Sharing the kinetic energy among the terms of the potential 2√r + 0.5r + r³

In the continuum in three dimensions, H = −∇² + V(r) (ħ = 1, mass ½), with V(r) = 2√r + 0.5r + r³. Bound the lowest level E for ℓ = 1, ℓ = 3 and ℓ = 5 by splitting H into three one-term problems. Errors, in brackets, are relative to the kinetic energy.

Bounds are rounded outwards (lower ones down, upper ones up), and the scaled levels ε are rounded down. Errors come from the printed numbers.

Give each term a share x of T = −∇². The lowest level of a sum is at least the sum of the lowest levels, which by scaling are 2^(4/5) x^(1/5) ε for 2√r, 0.5^(2/3) x^(1/3) ε for 0.5r and x^(3/5) ε for r³. Each ε is the level for coefficients of unit size. It depends on λ, where the centrifugal term is (λ² − ¼)/r². Validated node counts bound ε from below. The best shares make ⟨T⟩ equal in the pieces' own ground states. Next, λ²/r² can have its own shares y, so that a piece's kinetic part is proportional to x(−d²/dr² − 1/(4r²)) + yλ²/r², and its own λ is λ√(y/x). The best y make the pieces agree on ⟨1/r²⟩ too. Moments are uncertified, as is a piece's slack, which is its energy in the true state minus its lowest level. Errors are measured from the middle of the true level's interval.

For ℓ = 1, λ = 1.5, and the true level has 8.970022 < E < 8.970023, ⟨T⟩ ≈ 4.07 and ⟨1/r²⟩ ≈ 1.07. With ε = 2.30049, 3.36125 and 6.19185, equal shares give 3.215 + 1.468 + 3.203, or E ≥ 7.88 (27%), and ⟨T⟩ ≈ 1.93, 1.47 and 5.77. Shares 0.131, 0.0722 and 0.7968 give 2.6675 + 0.8817 + 5.4029, or E ≥ 8.952 (0.44%), with ⟨T⟩ ≈ 4.07, 4.07 and 4.07, and ⟨1/r²⟩ ≈ 1.18, 1.14 and 1.04. With both kinds of share:
term | x | y | own λ | ε | level | ⟨1/r²⟩ | share of slack
2√r | 0.094 | 0.158 | 1.9447 | 2.46881 | 2.678781 | 1.07 | 64%
0.5r | 0.058 | 0.0822 | 1.7857 | 3.62546 | 0.884068 | 1.07 | 21%
r³ | 0.848 | 0.7598 | 1.4199 | 5.96333 | 5.401649 | 1.07 | 15%
This sums to E ≥ 8.9644 (0.14%), so y removes 69% of the error. The radial function r exp(−½(r/b)²) has ⟨H⟩ ≈ 2.5/b² + 2.419786√b + 0.752253b + 4.51352b³. At b = 0.783 that is 4.07771 + 2.14120 + 0.58901 + 2.16671, so E ≤ 8.9747 (0.11%). The radial function r exp(−½(r/b)^2.1) has ⟨H⟩ ≈ 2.762372/b² + 2.364183√b + 0.717318b + 3.869888b³. At b = 0.823 that is 4.078331 + 2.144771 + 0.590353 + 2.157237, so E ≤ 8.97070 (0.017%).

For ℓ = 3, λ = 3.5, and the true level has 15.58003 < E < 15.58004, ⟨T⟩ ≈ 7.79 and ⟨1/r²⟩ ≈ 0.487. With ε = 2.95445, 5.05092 and 12.2734, equal shares give 4.129 + 2.206 + 6.349, or E ≥ 12.68 (37%), and ⟨T⟩ ≈ 2.48, 2.21 and 11.4. Shares 0.0797, 0.0503 and 0.87 give 3.1016 + 1.1746 + 11.2895, or E ≥ 15.565 (0.19%), with ⟨T⟩ ≈ 7.78, 7.78 and 7.79, and ⟨1/r²⟩ ≈ 0.517, 0.509 and 0.483. With both kinds of share:
term | x | y | own λ | ε | level | ⟨1/r²⟩
2√r | 0.049 | 0.0893 | 4.7249 | 3.26622 | 3.11106 | 0.487
0.5r | 0.036 | 0.0548 | 4.3182 | 5.66295 | 1.17794 | 0.487
r³ | 0.915 | 0.8559 | 3.3851 | 11.9069 | 11.28889 | 0.487
This sums to E ≥ 15.5778 (0.029%), so y removes 85% of the error. The radial function r³ exp(−½(r/b)^2.2) has ⟨H⟩ ≈ 5.6917/b² + 2.69506√b + 0.920223b + 7.22592b³. At b = 0.855 that is 7.78592 + 2.49202 + 0.78679 + 4.51639, so E ≤ 15.5812 (0.015%).

For ℓ = 5, λ = 5.5, and the true level has 22.583221 < E < 22.583222, ⟨T⟩ ≈ 11.8 and ⟨1/r²⟩ ≈ 0.326. With ε = 3.44244, 6.49301 and 18.9161, equal shares give 4.81 + 2.84 + 9.78, or E ≥ 17.4 (44%), and ⟨T⟩ ≈ 2.89, 2.84 and 17.6. Shares 0.0572, 0.0392 and 0.9036 give 3.3820 + 1.3895 + 17.7999, or E ≥ 22.571 (0.10%), with ⟨T⟩ ≈ 11.8, 11.8 and 11.8, and ⟨1/r²⟩ ≈ 0.342, 0.337 and 0.325. With both kinds of share:
term | x | y | own λ | ε | level | ⟨1/r²⟩
2√r | 0.033 | 0.0621 | 7.5449 | 3.85241 | 3.39047 | 0.327
0.5r | 0.027 | 0.0417 | 6.8352 | 7.37125 | 1.39308 | 0.327
r³ | 0.94 | 0.8962 | 5.3703 | 18.4717 | 17.79851 | 0.326
This sums to E ≥ 22.5820 (0.010%), so y removes 90% of the error. The radial function r⁵ exp(−½(r/b)^2.2) has ⟨H⟩ ≈ 8.4716731/b² + 2.950044√b + 1.097836b + 11.7341038b³. At b = 0.847 that is 11.808708 + 2.715002 + 0.929867 + 7.130174, so E ≤ 22.58376 (0.0046%).